Free energy of the spin-½ Heisenberg antiferromagnet on the martini lattice at T = 3

The infinite martini lattice has sites A, B, C and D in each cell (x,y). The bonds are A–B, A–C, A–D(0,−1), B–C, B–D(−1,0), C–D and their translates, where a bare letter means cell 0. Each site has Pauli matrices σ = (X, Y, Z), and H is the sum of σᵢ·σⱼ over bonds. Bound f = −T ln tr e^(−H/T) per site.

Bounds are rounded outwards (lower ones down, upper ones up). Gaps and their scale Δ come from the printed numbers, and Δ is rounded up.

Cover the lattice with copies of a tile of N sites. The product of their Gibbs states gives Nf ≤ −T ln tr e^(−H_tile/T) + ⟨cut bonds⟩ (Gibbs–Bogoliubov). For a lower bound, put bonds related by H's symmetries in one class, and divide each coupling in the tile by the share of its class that the tiles keep. H is then the mean of that tiling's symmetric images, and as f is concave in H, Nf is at least the scaled tile's free energy.

The tile 1 = A, 2 = B, 3 = C, 4 = D has these levels.
total spin 0: −6, −2
total spin 1: −4, −2, 2
total spin 2: 4
The trace is e^(2) + 3e^(4/3) + 4e^(2/3) + 3e^(−2/3) + 5e^(−4/3) ≈ 29.42, and the cut bonds average zero, so f ≤ −2.5362. Scaling 3–4 by 3 makes the trace e^(4) + 3e^(2.91485) + 4 + 3e^(−0.915) + 5e^(−2) ≈ 115.81, so f ≥ −3.5640.

These are the bounds from the most compact tiles found, with times that leave out that search.
N | bonds kept | f ≥ | f ≤ | time
4 | 4 of 6 | −3.5640 | −2.5362 | 0.02 s
8 | 9 of 12 | −3.1570 | −2.5970 | 0.04 s
12 | 15 of 18 | −2.9683 | −2.6577 | 2 s

Now order the sites by y, then x, then letter. Give each a shield, a few earlier sites, and let h be its bonds to earlier sites. By strong subadditivity, f is at least the mean over sites of ⟨h⟩ − T[S(site and shield) − S(shield)]. Each term alone is at least −T ln λmax(R), where R is e^(−h/T) traced over the site.
A has the earlier neighbour D(0,−1), and R = 2.434. Its shield then grows by D(−1,0), D(1,−1), D(2,−1), D(3,−1), D(−2,0).
B has the earlier neighbours A, D(−1,0), and R has eigenvalues 2.000, 3.214 (×3). Its shield then grows by D(1,−1), D(2,−1), D(3,−1), D(−2,0).
C has the earlier neighbours B, A, and R has eigenvalues 2.000, 3.214 (×3). Its shield then grows by D(1,−1), D(−1,0), D(2,−1), D(3,−1).
D has the earlier neighbour C, and R = 2.434. Its shield then grows by D(1,−1), D(−1,0), D(2,−1), D(3,−1), D(−2,0).
So −(3/4) ln(2.434 × 3.214 × 3.214 × 2.434) gives f ≥ −3.09. The Markov entropy decomposition instead minimizes that mean over density matrices that agree wherever their images under H's symmetries overlap, with shields grown to k sites. Its gap to the best tiling's f ≤ −2.6577 is given relative to Δ = 0.749, the most that the best lower bound lets f lie below −T ln 2.
k | unknown averages | f ≥ | gap/Δ | time
1 | 3 | −2.8775 | 29% | 0.1 s
2 | 5 | −2.8408 | 24% | 0.1 s
3 | 18 | −2.8394 | 24% | 0.2 s
4 | 73 | −2.8279 | 23% | 0.4 s
5 | 318 | −2.8279 | 23% | 2 s
6 | 1200 | −2.8278 | 23% | 12 s

These are some uncertified averages in the density matrices that attain those bounds, with a dash where none of them holds the sites.
average | k = 1 | k = 2 | k = 6
⟨XX⟩ on A, B | −0.265 | −0.251 | −0.241
⟨XX⟩ on A, D(0,−1) | −0.409 | −0.405 | −0.393
⟨ZZ⟩ on A, D(−1,0) | 0.302 | 0.078 | 0.068
⟨ZZ⟩ on D(0,−1), D(−1,0) | – | −0.049 | −0.021
⟨ZZ⟩ on C, D(1,−1) | – | 0.081 | 0.005

For comparison, the high-temperature series −T ln 2 − (9/4)T⁻¹ − (3/4)T⁻² + (33/8)T⁻³ is no bound. It is set beside the bounds on f here.
T | k = 4 ≥ | tiles ≤ | series
12 | −8.510 | −8.475 | −8.508
6 | −4.544 | −4.470 | −4.536
3 | −2.828 | −2.657 | −2.760
3/2 | −2.343 | −1.960 | −1.651
3/4 | −2.353 | −1.736 | 4.925